Handy–Bessis bounds for the well x⁶ − 0.5x⁵ − 0.5x⁴ + 5x² + 10x

A particle on the whole line has H = p² + V, with V = x⁶ − 0.5x⁵ − 0.5x⁴ + 5x² + 10x and ħ = 2m = 1. Bound the lowest level, E₀.

Bounds, including derived ones, are rounded outwards (lower ones down, upper ones up). Widths come from the printed numbers.

The lowest state has no node, so μₜ = ∫xᵗψ dx are the moments of a positive measure. For a test function h, (H − E)h = R with
  R = −h″ + (x⁶ − 0.5x⁵ − 0.5x⁴ + 5x² + 10x − E)h.
At E = E₀, ∫Rψ dx = 0. Taking h = xᵗ gives
  μₜ₊₆ − 0.5μₜ₊₅ − 0.5μₜ₊₄ + 5μₜ₊₂ + 10μₜ₊₁ − Eμₜ − t(t − 1)μₜ₋₂ = 0
With μ₀ = 1, in terms of E, μ₁, μ₂, μ₃, μ₄ and μ₅,
  μ₆ = E − 10μ₁ − 5μ₂ + 0.5μ₄ + 0.5μ₅
  μ₇ = 0.5E − 5μ₁ + Eμ₁ − 12.5μ₂ − 5μ₃ + 0.25μ₄ + 0.75μ₅
  μ₈ = 2 + 0.75E − 7.5μ₁ + 0.5Eμ₁ − 8.75μ₂ + Eμ₂ − 12.5μ₃ − 4.625μ₄ + 0.625μ₅
  μ₉ = (16 + 10E − 4μ₁ + 12Eμ₁ − 170μ₂ + 8Eμ₂ − 140μ₃ + 16Eμ₃ − 195μ₄ − 69μ₅)/16

Their Hankel matrix must be positive. For instance,
  μ₄μ₆ − μ₅² = Eμ₄ − 10μ₁μ₄ − 5μ₂μ₄ + 0.5μ₄² + 0.5μ₄μ₅ − μ₅² ≥ 0
Where that fails, some h has R > 0, which the integral above forbids at E₀. At E = −3,
  h = x⁴ + 3x³ − 3x + 2.7
  h″ = 12x² + 18x
  R = x¹⁰ + 2.5x⁹ − 2x⁸ − 4.5x⁷ + 9.2x⁶ + 25.15x⁵ + 31.65x⁴ − 6x³ − 28.5x² + 8.1
R is positive, with minimum 0.45 at x ≈ −0.803. As h > 0 too, the local energy E + R/h exceeds E, and E₀ > −3 (Barta).
At E = 1,
  h = x⁶ + 4x⁵ − 11x³ + 2x² + 12.6x − 4.5
  h″ = 30x⁴ + 80x³ − 66x + 4
  R = x¹² + 3.5x¹¹ − 2.5x¹⁰ − 13x⁹ + 12.5x⁸ + 47.1x⁷ + 27.2x⁶ − 63.05x⁵ − 127.75x⁴ + 14x³ + 101.5x² + 8.4x + 0.5
R is positive, with minimum 0.32 at x ≈ −0.0419. Here h changes sign at x ≈ −1.57 and 0.379. Kept only where h < 0, so that hR < 0, the test function is a trial state of energy below E, so E₀ < 1.
The table has the best bounds found as more moments are used, each with an exactly checked h. Diagonalization guides the search for E. The interval's width is relative to the first excitation energy, E₁ − E₀ ≈ 6.67.

moments up to | matrix size | E₀ | width | seconds
x⁶ | 4 | ≥ −4.6 | — | 0.02
x⁸ | 5 | ≥ −4.6 | — | 0.03
x¹⁰ | 6 | ≥ −2.4 | — | 0.03
x¹² | 7 | [−2.0, 0.7] | 0.40 | 0.04
x¹⁴ | 8 | [−1.56, −0.81] | 0.11 | 0.05
x¹⁶ | 9 | [−1.15, −0.87] | 0.042 | 0.06
x²⁰ | 11 | [−1.111, −1.075] | 0.0054 | 0.09
x²⁴ | 13 | [−1.0890, −1.0831] | 8.8×10⁻⁴ | 0.1
x²⁸ | 15 | [−1.08617, −1.0854] | 1.2×10⁻⁴ | 0.2
x³² | 17 | [−1.08605, −1.085954] | 1.4×10⁻⁵ | 0.2
x⁴⁰ | 21 | [−1.0859806, −1.0859787] | 2.8×10⁻⁷ | 0.4

Any positive factor may multiply both the measure and the test function, which changes the recursion. With moments up to x¹⁶, and factors scaled to the diagonalized state's size:

factor | E₀ | width
exp(−0.2x²) | [−1.17, −0.98] | 0.028
exp(−0.5x²) | [−1.18, −1.054] | 0.019
exp(−x²) | [−1.120, −1.038] | 0.012
exp(−0.1x⁴) | [−1.101, −1.066] | 0.0052
exp(−0.2x⁴) | [−1.121, −1.062] | 0.0088
exp(−0.6x⁴) | ≤ −1.00 | —

With the factor exp(−0.1x⁴),
  R = −h″ + 0.8x³h′ + (0.84x⁶ − 0.5x⁵ − 0.5x⁴ + 6.2x² + 10x − E)h
  0.84μₜ₊₆ − 0.5μₜ₊₅ − 0.5μₜ₊₄ + 0.2(4t + 31)μₜ₊₂ + 10μₜ₊₁ − Eμₜ − t(t − 1)μₜ₋₂ = 0
At E = −1.3,
  h = x⁸ + 10x⁷ + 20x⁶ − 50x⁵ − 80x⁴ + 140x³ + 60x² − 178.7x + 101.6
  h′ = 8x⁷ + 70x⁶ + 120x⁵ − 250x⁴ − 320x³ + 420x² + 120x − 178.7
  h″ = 56x⁶ + 420x⁵ + 600x⁴ − 1000x³ − 960x² + 840x + 120
  R = 0.84x¹⁴ + 7.9x¹³ + 11.3x¹² − 57x¹¹ − 39.6x¹⁰ + 310.6x⁹ + 341.7x⁸ − 547.108x⁷ − 1137.306x⁶ − 42.45x⁵ + 1113.2x⁴ + 531.1x³ − 119.08x² − 56.31x + 12.08
R is positive, with minimum 0.65 at x ≈ −0.586. Also h > 0, so E₀ > −1.3.
At E = −0.97,
  h = x⁸ − 2x⁷ − 10x⁶ + 18x⁵ + 35x⁴ − 53x³ − 19x² + 75x − 36.4
  h′ = 8x⁷ − 14x⁶ − 60x⁵ + 90x⁴ + 140x³ − 159x² − 38x + 75
  h″ = 56x⁶ − 84x⁵ − 300x⁴ + 360x³ + 420x² − 318x − 38
  R = 0.84x¹⁴ − 2.18x¹³ − 7.9x¹² + 21.12x¹¹ + 38x¹⁰ − 84.62x⁹ − 135.99x⁸ + 180.66x⁷ + 384.724x⁶ − 23.64x⁵ − 326.05x⁴ − 76.41x³ + 85.89x² + 26.75x + 2.692
R is positive, with minimum 0.52 at x ≈ −1.01. Here h changes sign at x ≈ −1.85 and 0.743, so E₀ < −0.97.

moments up to | E₀ with this factor | width | seconds
x⁶ | ≥ −4.0 | — | 0.02
x⁸ | [−3.9, 15.3] | 2.9 | 0.04
x¹⁰ | [−2.0, 4.1] | 0.91 | 0.03
x¹² | [−1.49, −0.4] | 0.16 | 0.04
x¹⁴ | [−1.22, −1.00] | 0.033 | 0.05
x¹⁶ | [−1.101, −1.066] | 0.0052 | 0.06
x²⁰ | [−1.0900, −1.0833] | 0.0010 | 0.09
x²⁴ | [−1.08624, −1.08564] | 9.0×10⁻⁵ | 0.1
x²⁸ | [−1.085997, −1.085967] | 4.5×10⁻⁶ | 0.2
x³² | [−1.0859823, −1.0859779] | 6.6×10⁻⁷ | 0.3
x⁴⁰ | [−1.08598003, −1.08597999] | 6.0×10⁻⁹ | 0.5

E₀ is concave in the coefficient of x in V, with slope ⟨x⟩. The same method gives E₀ ≥ −0.7793356 at 9.5 and E₀ ≥ −1.4034027 at 10.5. The chords to E₀ ≤ −1.08597999 at 10 put ⟨x⟩ in [−0.635, −0.613], and diagonalization gives −0.624.

Perturbation theory about the oscillator 4x², whose lowest state is exp(−x²), multiplies that state by 1 + h₁ + h₂ + …, with
  h₁ = (−4680x − 375x² + 80x³ − 90x⁴ + 48x⁵ − 80x⁶)/1920
Its partial sums, of the terms as rounded, compare with the best bounds on E₀ as follows.

order | energy term | sum | (sum − nearer bound)/(E₁ − E₀)
0 and 1 | 153/64 ≈ 2.39 | 2.39 | 0.52
2 | −6049/1024 ≈ −5.91 | −3.52 | −0.36
3 | ≈ 4.07 | 0.55 | 0.25
4 | ≈ −6.12 | −5.57 | −0.67
5 | ≈ 32.12 | 26.55 | 4.1
6 | ≈ −293.49 | −266.94 | −40

Let E* be the lowest level for V = x⁶ − 0.5x⁵ − 0.25x⁴ + 5x² + 10x. With test functions exp(−0.1x⁴) h,
  R = −h″ + 0.8x³h′ + (0.84x⁶ − 0.5x⁵ − 0.25x⁴ + 6.2x² + 10x − E)h
  0.84μₜ₊₆ − 0.5μₜ₊₅ − 0.25μₜ₊₄ + 0.2(4t + 31)μₜ₊₂ + 10μₜ₊₁ − Eμₜ − t(t − 1)μₜ₋₂ = 0
  μ₆ = (100E − 1000μ₁ − 620μ₂ + 25μ₄ + 50μ₅)/84
  μ₇ = (2500E − 25000μ₁ + 4200Eμ₁ − 57500μ₂ − 29400μ₃ + 625μ₄ + 2300μ₅)/3528
At E = −2,
  h = x⁴ + 3x³ + x² − 1.3x + 1.8
  h′ = 4x³ + 9x² + 2x − 1.3
  h″ = 12x² + 18x + 2
  R = 0.84x¹⁰ + 2.02x⁹ − 0.91x⁸ − 2.342x⁷ + 11.312x⁶ + 35.225x⁵ + 39.35x⁴ + 6.9x³ − 11.84x² − 2.6x + 1.6
R is positive, with minimum 0.19 at x ≈ −0.718. Also h > 0, so E* > −2.
At E = 0,
  h = x⁶ + 5x⁵ + 4x⁴ − 8x³ − x² + 10.6x − 3.1
  h′ = 6x⁵ + 25x⁴ + 16x³ − 24x² − 2x + 10.6
  h″ = 30x⁴ + 100x³ + 48x² − 48x − 2
  R = 0.84x¹² + 3.7x¹¹ + 0.61x¹⁰ − 9.97x⁹ + 13.16x⁸ + 72.404x⁷ + 79.946x⁶ − 29.9x⁵ − 117.025x⁴ − 35.8x³ + 38.78x² + 17x + 2
R is positive, with minimum 0.26 at x ≈ −0.208. Here h changes sign at x ≈ −1.54 and 0.322, so E* < 0.
Moments up to x⁴⁰ put E* in [−0.95993561, −0.95993558], and E* − E₀ in [0.12604438, 0.12604445].